Is there a complete gap above band 1 of a hexagonal lattice with plane group p6mm?

An atom in the infinite continuum has H = −∇² + V with

V = −[cos(2x − y) + cos(x − 2y) + cos(x + y)] − [cos 2x + cos 2y + cos(2x − 2y)] − 0.4 [cos(3x − 2y) + cos(3x − y) + cos(2x − 3y) + cos(2x + y) + cos(x − 3y) + cos(x + 2y)].

The coordinates are the phases bᵢ·r of the cell's reciprocal basis, so ∇² = ∂x² + ∂x∂y + ∂y², with energies in units of ħ²b₁²/2m. Reciprocal vectors G = (h, j) have integer entries, and |G|² = h² + hj + j². Bound Δ = min E₂(k) − max E₁(k), over the whole Brillouin zone of the primitive cell.

Bounds are rounded outwards (lower ones down, upper ones up), and squared distances are rounded up. Percentages and bounds on Δ come from the printed numbers, unless marked “before rounding” or “by slope”.

Term by term, V ≥ v = −(1×3 + 1×3 + 0.4×6) = −8.4. Treated as separate oscillators (uncertified), the wells give Δ ≈ 2.8.

well at (in units of π) | per primitive cell | V | curvatures κ | quanta √(2κ) | lowest level
(0, 0) | 1 | −8.40 | 18.9, 18.9 | 6.15, 6.15 | −2.25
(0.18, 1.09) | 6 | −1.24 | 0.838, 2.78 | 1.29, 2.36 | 0.59

Symmetry and time reversal leave 1/12 of the zone, a triangle with corners Γ = (0, 0), M = (1/2, 0) and K = (1/3, 1/3), where |k|² ≤ 1/3. Plane waves up to a cutoff give upper bounds. On the rest H(k) ≥ d(G) = (|G| − |k|max)² − 8.4. If every d exceeds 0.1, subtracting Σ V|G⟩⟨G|V/(d − 0.1) over them (Schur) gives a lower matrix, whose levels below 0.1 are lower bounds at every k. Where a coarse search puts the edges, the two matrices give:

G² up to | waves | least d | E₁ at K | E₂ at Γ
3 | 13 | (√4 − 0.577)² − 8.4 ≈ −6.4 | ≤ −1.24, no lower bound | ≤ −0.18, no lower bound
4 | 19 | (√7 − 0.577)² − 8.4 ≈ −4.1 | ≤ −1.89, no lower bound | ≤ −0.19, no lower bound
13 | 55 | (√16 − 0.577)² − 8.4 ≈ 3.3 | [−3.21, −2.86] | [−0.2311, −0.2299]
27 | 97 | (√28 − 0.577)² − 8.4 ≈ 13.8 | [−2.964, −2.952] | [−0.23038, −0.23027]
49 | 187 | (√52 − 0.577)² − 8.4 ≈ 35.6 | [−2.95839, −2.95835] | [−0.23033, −0.23032]

With 187 waves, the symmetry points and corners show that Δ ≤ −0.23 + 2.96 = 2.73:

k | levels for V = 0 | E₁ | E₂
Γ | 0, 1 (×6) | [−2.96, −2.95] | [−0.24, −0.23]
M | 1/4 (×2) | [−2.96, −2.95] | [−0.13, −0.12]
K | 1/3 (×3) | [−2.96, −2.95] | [−0.05, −0.04]

In between, use that H(k) − |k|² is affine in k. Cut the domain into six cells and freeze the lowest state of each centre. Its energy is at least E₁ and convex in k, so the corners prove E₁ ≤ −2.93, as the two worst cells each keep the better bound that the same test gave on a larger cell, from which they were cut:

corners | top Ritz value there | bound kept from a larger cell
Γ, (1/4, 0), (1/12, 1/12) | −2.94, −2.94, −2.95 | –
(1/12, 1/12), (1/4, 0), (1/6, 1/6) | −2.95, −2.95, −2.95 | –
(1/6, 1/6), (1/3, 1/12), K | −2.94, −2.94, −2.92 | −2.93 on (1/6, 1/6), M, K
(1/4, 0), (1/3, 1/12), (1/6, 1/6) | −2.95, −2.95, −2.95 | –
(1/4, 0), M, (1/3, 1/12) | −2.94, −2.94, −2.95 | –
(1/3, 1/12), M, K | −2.94, −2.94, −2.92 | −2.93 on (1/6, 1/6), M, K

For E₂, cut the domain afresh, and in each cell add to the lower matrix a large multiple of the projector on the centre's lowest state. That has rank one, so the least eigenvalue μ is still at most E₂. For any point c, μ − |k − c|² is concave in k, so its least value at the corners bounds the whole cell. With rounded entries this gives E₂ ≥ −0.25:

corners | μ there | c | squared distance to c | least difference
Γ, (1/8, 0), (1/24, 1/24) | −0.24, −0.23, −0.23 | (0.02, 0) | 0.01, 0.02, 0.01 | −0.25
(1/24, 1/24), (1/8, 0), (1/12, 1/12) | −0.23, −0.23, −0.22 | (0.08, 0.02) | 0.01, 0.01, 0.01 | −0.24
(1/12, 1/12), (1/4, 0), (1/6, 1/6) | −0.22, −0.20, −0.18 | (0.09, 0.08) | 0.01, 0.02, 0.03 | −0.23
(1/8, 0), (1/4, 0), (1/12, 1/12) | −0.23, −0.20, −0.22 | (1/8, 0) | 0, 0.02, 0.01 | −0.23
(1/6, 1/6), M, K | −0.18, −0.13, −0.05 | (0.23, 0.13) | 0.01, 0.06, 0.08 | −0.19
(1/4, 0), M, (1/6, 1/6) | −0.20, −0.13, −0.18 | (1/4, 0) | 0, 0.07, 0.03 | −0.21

Conversely, E₁ ≥ −2.95839 at K and E₂ ≤ −0.23032 at Γ, so Δ ≤ 2.72807. The slack is the distance to that, as a share of its size. Now bisect the worst cell repeatedly, each half keeping its parent's bound if that is better. Here the corner values and distances aren't rounded. For comparison, the last column uses only that √(E + 8.4) has slope at most 1 in k, with at least as many cells.

cells | max E₁ ≤ | min E₂ ≥ | Δ ≥ | slack | time | Δ ≥, by slope
1 + 1 | −2.83 | −0.26 | 2.57 | 5.8% | 24 ms | −0.82
6 + 6 | −2.930 | −0.231 | 2.699 | 1.1% | 0.2 s | 1.10
24 + 24 | −2.9514 | −0.2304 | 2.7210 | 0.26% | 0.7 s | 1.93
100 + 24 | −2.9566 | −0.2304 | 2.7262 | 0.069% | 1.4 s | 2.37
400 + 24 | −2.95794 | −0.23033 | 2.72761 | 0.017% | 3.7 s | 2.57

So 2.72761 ≤ Δ ≤ 2.72807, and the gap is complete. Before rounding, the cutoff's uncertainty in the two levels behind the upper bound makes up 8.2% of this interval. Discarding the cells whose bounds rule them out puts the minimum within 0.0012 of Γ, up to symmetry. The oscillator estimate is about 1.0 times the gap.

The same proof at other depths gives:

V scaled by | max E₁ | min E₂ | Δ
0.25 | [0.12, 0.13] | [0.21, 0.22] | [0.08, 0.10]
0.5 | [−0.62, −0.61] | [0.07, 0.08] | [0.68, 0.70]
0.75 | [−1.71, −1.69] | [−0.09, −0.08] | [1.60, 1.63]
1 | [−2.95839, −2.95794] | [−0.23033, −0.23032] | [2.72761, 2.72807]